Second-order perturbation theory made rigorous: a lower bound on the ³D° energy of Hf⁶⁶⁺

In Hf⁶⁶⁺, N = 6 electrons move around a fixed nucleus of charge Z = 72. In atomic units their nonrelativistic Hamiltonian is H = Σ h_i + Σ 1/r_ij, with h = −½∇² − Z/r and the second sum over the 15 pairs. We bound E, the lowest energy with total spin S = 1, orbital angular momentum L = 2 and odd parity, in the continuum and not just in a basis set. H conserves those and the z components of S and L, so we fix them all. States and levels of H always mean those of this sector. Working is shown rounded, but the final bounds have been verified in interval arithmetic from the exact integrals. Bounds on E are rounded outwards, and the windows between them come from the printed numbers. Some other working uses unrounded values, so its last digits may not match, and a number printed as zero may only be small.

Shells and pairs
The levels of h are −Z²/2n², which is −2592 for the K shell (1s) and −648 for the L shell (2s and 2p). Call everything orthogonal to them external, or X. There h ≥ −Z²/18 = −288.0. The lowest occupation of the shells is K²L⁴, with a one-electron energy of −(3/2)Z² = −7776. Its only ³D° term comes from the configuration 1s² 2s 2p³. Call it Φ. Here are the hydrogenic pair states ψ, with the mean number of pairs that Φ has in each. The last column is the squared norm of the part of ψ/r₁₂ in which both electrons are external.
pair | number | ⟨r₁₂⟩ | ⟨1/r₁₂⟩ | both external
1s² ¹S | 1 | 0.03038 | 45.00 | 993
1s2s ¹S | 1/2 | 0.08570 | 16.69 | 189
1s2s ³S | 3/2 | 0.08697 | 13.53 | 5.12
1s2p ¹P° | 3/2 | 0.07095 | 18.71 | 97.9
1s2p ³P° | 9/2 | 0.07474 | 16.25 | 22.7
2s² ¹S | 0 | 0.1176 | 10.83 | –
2s2p ¹P° | 1/2 | 0.09342 | 13.78 | 66.5
2s2p ³P° | 5/2 | 0.1237 | 9.562 | 8.25
2p² ¹S | 0 | 0.09489 | 15.61 | –
2p² ³P | 3/2 | 0.1003 | 11.81 | 18.7
2p² ¹D | 3/2 | 0.09811 | 13.33 | 66.6
The pairs 2s² ¹S and 2p² ¹S have the same symmetry. The element between them is 0.02622 for r₁₂.

The upper bound
Summed over the pairs, the repulsion is 45.00 + (1/2)·16.69 + (3/2)·13.53 + (3/2)·18.71 + (9/2)·16.25 + (1/2)·13.78 + (5/2)·9.562 + (3/2)·11.81 + (3/2)·13.33 = 243.4, so the hydrogenic state has the energy −7532.6. With Z − q in place of Z in its orbitals, it has −(3/2)(Z² − q²) + 3.380(Z − q). That is least at q = 1.13, and gives E ≤ −7534.5. Hydrogenic orbitals with the separate charges 71.6 for 1s, 70.4 for 2s and 69.4 for 2p, made orthogonal in order of n, give E ≤ −7535.9.

Floors under the other states
Bazley's inequality says that 1/r₁₂ ≥ Π(Π r₁₂ Π)⁻¹Π for any projector Π on pair states. For each pair we may choose Π according to where the other electrons are, since that commutes with everything that acts on the pair. Take Π to project on the KK, KL or LL pair states, whichever makes the number of K electrons 2. The resulting Hamiltonian conserves the occupation of the shells. With two K electrons, each pair within the K and L shells keeps a repulsion of 1/⟨r₁₂⟩. The exception is 2s² ¹S with 2p² ¹S, whose 2 × 2 matrix has to be inverted. That gives them 9.064 and 11.23, with −2.504 between them. All other pairs keep nothing.

In K²L³X, the K and L electrons must have spin 1/2 or 3/2. Of such terms, 1s² 2s² 2p with 1s² 2p³ ²P° keeps the least repulsion, 32.91 + 11.67 + 3·11.50 + (1/2)·14.09 + (3/2)·13.38 + 9.064 + (1/2)·10.70 + (3/2)·8.084 = 132.7 in 1s² 2s² 2p, likewise 145.2 in 1s² 2p³, and −2.0 between them. The lower eigenvalue of that matrix is 132.4. In the same way, each other occupation that occurs in the sector has a floor under its energy.
occupation | one-electron energy ≥ | lowest term | repulsion kept | floor
K²L³X | −7416.0 | 1s² 2s² 2p with 1s² 2p³ ²P° | 132.4 | −7283.6
K²L²X² | −7056.0 | 1s² 2s² with 1s² 2p² ¹S | 87.6 | −6968.4
KL⁵ | −5832.0 | – | 0 | −5832.0
KL⁴X | −5472.0 | – | 0 | −5472.0
KL³X² | −5112.0 | – | 0 | −5112.0
L⁵X | −3528.0 | – | 0 | −3528.0
L⁴X² | −3168.0 | – | 0 | −3168.0
Of the remaining occupations that symmetry doesn't rule out, K²LX³ has the lowest floor, −6640.0.
Φ itself keeps a repulsion of 193.2, for an energy of −7582.8. So far, then, E ≥ −7582.9.

Treating Φ exactly
We needn't give up any repulsion in Φ. Let μ = ⟨Φ|H|Φ⟩ = −7532.6, and let R = (H − μ)Φ be the residual. Divide the states orthogonal to Φ into parts, such that H is at least the operator that equals μ + g_c on part c, and let w_c be the squared norm of R in that part. For a state aΦ + Σ χ_c, completing the square in each χ_c gives
⟨H − μ + x⟩ ≥ x|a|² + Σ [2 Re(a⟨χ_c|R⟩) + (x + g_c)|χ_c|²] ≥ [x − Σ w_c/(x + g_c)]|a|².
So E ≥ μ − x whenever every x + g_c is positive and x ≥ Σ w_c/(x + g_c). This is the Feshbach–Schur, or Löwdin, bound. Each gap g_c is a floor less μ.

Since Φ is an eigenstate of Σ h_i, R is just the part of (Σ 1/r_ij)Φ that is orthogonal to Φ. Its weight in KL³X² is (1/2)·189 + (3/2)·5.12 + (3/2)·97.9 + (9/2)·22.7 = 351. Its weight in K²L³X can be estimated from the spherical mean Y(r) of the potential that an outer electron feels from the others. The external part of Y times its orbital has a squared norm of ⟨Y²⟩ less the part within K and L, which is 5093 − 4473 = 621 for 2s and 5882 − 5299 = 584 for 2p. That adds up to 2372 over the outer electrons, and with exchange and the other moves it is 1969. Its whole squared norm is the variance σ² = 4082, and the lowest gap is g = 249.1. Temple's inequality would give x = σ²/g = 16.4. Our inequality with a single part needs x(x + 249.1) = 4082, or x = 15.4. But not all of R lies at the lowest floor. With one part for each occupation, x = 8.6:
part | weight w | gap g | w/(x + g)
K²L³X | 1969 | 249.1 | 7.6
K²L²X² | 182 | 564.2 | 0.3
KL⁵ | 96.7 | 1701 | 0.1
KL⁴X | 458 | 2061 | 0.2
KL³X² | 351 | 2421 | 0.1
L⁵X | 32.4 | 4005 | 0.0
L⁴X² | 993 | 4365 | 0.2

Step 1
We can divide a part further by the hydrogenic shell n of its external electrons, counting the continuum as n = ∞. Beyond shell n, each has h ≥ −Z²/2(n + 1)². At each step we try separating the next shell wherever we can, as far as n = 4 for one external electron and n = 3 for two.

Fixing the angular momentum l of a lone external electron fixes the parity of the others and limits their L, which can rule out their lowest term. In each part of K²L³X that isn't yet divided by l, we try separating the l with the most weight among those that would raise the floor.

The Hamiltonian H′ behind the floors discards D = H − H′ ≥ 0, whose mean in Φ is Δ = 243.4 − 193.2 = 50.2. With P = |Φ⟩⟨Φ|, our bound amounts to dropping (1 − P)D(1 − P). If we drop (1 − τP)D(1 − τP) instead, R is multiplied by τ, and Φ loses (1 − τ)²Δ. Writing s = Σ w_c/(x + g_c), the condition becomes x ≥ (1 − τ)²Δ + τ²s, which at the best τ is x ≥ sΔ/(s + Δ).

Of the seven divisions that we try, we list the best two.
try | x falls by
separate n = 3 in K²L³X | 1.7
separate l = 1 in K²L³X | 0.1
use the discarded repulsion | 1.2
So we separate n = 3 in K²L³X. Then x = 7.0, with:
part | weight w | gap g | w/(x + g)
K²L³X with n = 3 for X | 645 | 249.1 | 2.5
K²L³X with n ≥ 4 for X | 1323 | 375.1 | 3.5

Step 2
The floors don't need any repulsion in Φ. So where Π would put a pair's electron back in the L shell to make K²L⁴, we can instead project on pairs with that electron in shell n = 3. The largest eigenvalue of r₁₂ is under 13.62/Z with a K partner and 16.81/Z with an L partner, so that shell's floor in K²L³X rises by 72(2/13.62 + 3/16.81) = 23.4. But Φ then keeps only its KK repulsion, so Δ grows to 210.4.

Of the eight divisions that we try, we list the best one.
try | x falls by
separate n = 4 in K²L³X | 0.4
let the n = 3 electron of K²L³X feel the repulsion | 0.2
use the discarded repulsion | 0.8
So we use the discarded repulsion. Then x = 6.1, with s = 7.0.

Step 3
Of the eight divisions that we try, we list the best three.
try | x falls by
separate l = 1 in K²L³X with n = 3 for X | 0.0
separate n = 4 in K²L³X | 0.3
separate n = 3 in K²L²X² | 0.1
let the n = 3 electron of K²L³X feel the repulsion | −0.4
So we separate n = 4 in K²L³X. Then x = 5.8, with:
part | weight w | gap g | w/(x + g)
K²L³X with n = 4 for X | 184 | 375.1 | 0.5
K²L³X with n ≥ 5 for X | 1140 | 433.4 | 2.6

Step 4
Of the eight divisions that we try, we list the best three.
try | x falls by
separate l = 1 in K²L³X with n = 3 for X | 0.0
separate l = 1 in K²L³X with n ≥ 5 for X | 0.0
separate n = 3 in K²L²X² | 0.1
let the n = 3 electron of K²L³X feel the repulsion | −0.4
We keep a try only if it lowers x by at least 0.2, before rounding. Here none does, so we stop.

The proof
Take x = 5.9. The lowest gap of any state is 249.1, so every x + g_c is positive, and Σ w_c/(x + g_c) = 645.39/254.95 + 183.75/380.95 + 1139.7/439.27 + 181.79/570.11 + 96.666/1706.5 + 458.11/2066.5 + 351.01/2426.5 + 32.401/4010.5 + 993.17/4370.5 = 6.59. With Δ = 50.20, that makes sΔ/(s + Δ) = 5.82 ≤ x. So E ≥ μ − 5.9, with μ ≥ −7532.7.

Result
−7538.6 ≤ E ≤ −7535.9. The window of 2.7 is 1.1% of the hydrogenic state's repulsion, where Bazley's inequality alone left 47.0. For comparison, we try the hydrogenic states of eight other terms, each at its best q. Four come out below our window, and the highest of those is 1s² 2s 2p³ ⁵S°. It has a repulsion of 3.319Z, so with q = 1.11 its energy is at most −7538.8. That proves that the lowest ³D° state lies at least 0.2 above the lowest ⁵S° state.